Closed-form bounds for a 15-site piece of the square lattice in the Hubbard model

The sites, with one orbital each, lie on a square grid:

         1
 2   3   4   5   6   7
 8   9  10  11  12  13
    14  15

The 20 nearest-neighbour bonds are 2–3–4–5–6–7, 8–9–10–11–12–13, 14–15, 1–4, 2–8, 3–9, 4–10, 5–11, 6–12, 7–13, 9–14 and 10–15. The Hamiltonian is H = −t Σ hᵢⱼ + U Σ nᵢ↑nᵢ↓, where hᵢⱼ = Σσ (c†ᵢσ cⱼσ + h.c.) hops along a bond. Here t = 1 and U = 6, so energies are in units of t.

We bracket E₀, the lowest energy of this finite lattice model with 15 electrons, from the bond graph and its spectrum. Working figures are rounded, while bounds come from interval arithmetic.

Bounds are rounded outwards (lower ones down, upper ones up), and working figures to the nearest. Gaps and percentages come from the printed bounds.

The graph is bipartite, with the eight sites 1, 3, 5, 7, 8, 10, 12 and 14 on one sublattice and seven on the other, so by Lieb's theorem the ground state has spin 1/2. Its adjacency matrix A has three zero eigenvalues, and the others are ±x, where y = x² solves y⁶ − 20y⁵ + 139y⁴ − 418y³ + 558y² − 287y + 42 = 0. So x = 2.99451, 2.34893, 1.56448, 1.46834, 0.82017 and 0.48902. Dropping the repulsion gives E₀ ≥ −2Σx ≥ −19.371.

Langer and Mattis's bound splits H − 22.5 by spin, into two copies of Tσ + 1.5Σsᵢ(nᵢσ − ½), where Tσ is one spin's hopping and sᵢ = 2nᵢ,−σ − 1 = ±1 is conserved. With s the diagonal matrix of those signs, each is at least −½tr√(A² + 2.25 − 1.5(As + sA)). Changing sign on one sublattice reverses only the last term, so by concavity it can be dropped:
E₀ ≥ 22.5 − tr√(A² + 2.25) ≈ 22.5 − 2(3.3492 + 2.7870 + 2.1674 + 2.0991 + 1.7096 + 1.5777) − 3×1.5 = −9.3800, and the certified bound is E₀ ≥ −9.380.

Counting closed walks avoids the eigenvalues. From tr A² = 40, Jensen's inequality gives E₀ ≥ 22.5 − 15√(8/3 + 2.25) ≥ −10.761. The graph has 20 bonds, 39 two-bond paths, 76 three-bond paths, 17 three-armed stars, six 4-cycles, 26 tailed 4-cycles and five 6-cycles, so tr A⁴ = 2×20 + 4×39 + 8×6 = 244 and tr A⁶ = 2×20 + 12×39 + 6×76 + 12×17 + 48×6 + 12×26 + 12×5 = 1828. The Gauss rule with these moments of y = x² has nodes at the roots of 515y² − 4415y + 3396, 0.8543 and 7.7185, with weights 11.0396 and 3.9604. It can only overestimate √(y + 2.25), whose fourth derivative is negative, so E₀ ≥ −9.455, which recovers 95% of the 1.381 that Jensen lost.

For upper bounds, let the two spins fill the negative levels of −A with opposite staggered potentials ±Δ. At Δ = 2.6, with ω = √(x² + Δ²), each eigenvalue ±x contributes −x²/ω to the hopping energy and Δ/ω to the total staggered moment.

x | eigenvalues | ω | x²/ω | Δ/ω
2.99451 | 2 | 3.9657 | 2.2612 | 0.6556
2.34893 | 2 | 3.5039 | 1.5747 | 0.7420
1.56448 | 2 | 3.0344 | 0.8066 | 0.8568
1.46834 | 2 | 2.9860 | 0.7220 | 0.8707
0.82017 | 2 | 2.7263 | 0.2467 | 0.9537
0.48902 | 2 | 2.6456 | 0.0904 | 0.9828
0.00000 | 3 | 2.6000 | 0.0000 | 1.0000

The hopping energy is −11.4032, and the moment per site is m = 0.87488. Each site's double occupancy is (1 − mᵢ²)/4, and uneven moments only lower the total, so this spin-density wave's repulsion is at most 22.5(1 − m²) ≈ 5.2782, and E₀ ≤ −6.125. A self-consistent unrestricted determinant reaches −6.152, with |n↑ − n↓| = 0.95 (1), 0.90 (2, 7, 8, 13, 14, 15), 0.86 (3, 5, 6, 11, 12), 0.82 (9, 10) and 0.81 (4) on the sites in brackets.

A product of singlets puts the two-electron ground state on 2–8, 3–4, 5–11, 6–12, 7–13, 9–14 and 10–15 (3 − √13 = −0.60555 each), and leaves one electron on site 1. The other 13 bonds average to zero, so E₀ ≤ −4.238.

With the unrestricted determinant, −9.380 ≤ E₀ ≤ −6.152, a gap of 52% of that state's binding energy from separate sites. Redoing the closed-form constructions at other U gives:

U | E₀ ≥ | ≤ spin-density wave | ≤ product of singlets | gap to the best of these
0.5 | −17.954 | −17.586 | −12.358 | 2.1%
1 | −16.696 | −15.845 | −10.930 | 5.4%
2 | −14.583 | −12.707 | −8.652 | 15%
4 | −11.500 | −8.444 | −5.798 | 36%
8 | −7.854 | −4.756 | −3.304 | 65%
16 | −4.609 | −2.467 | −1.723 | 87%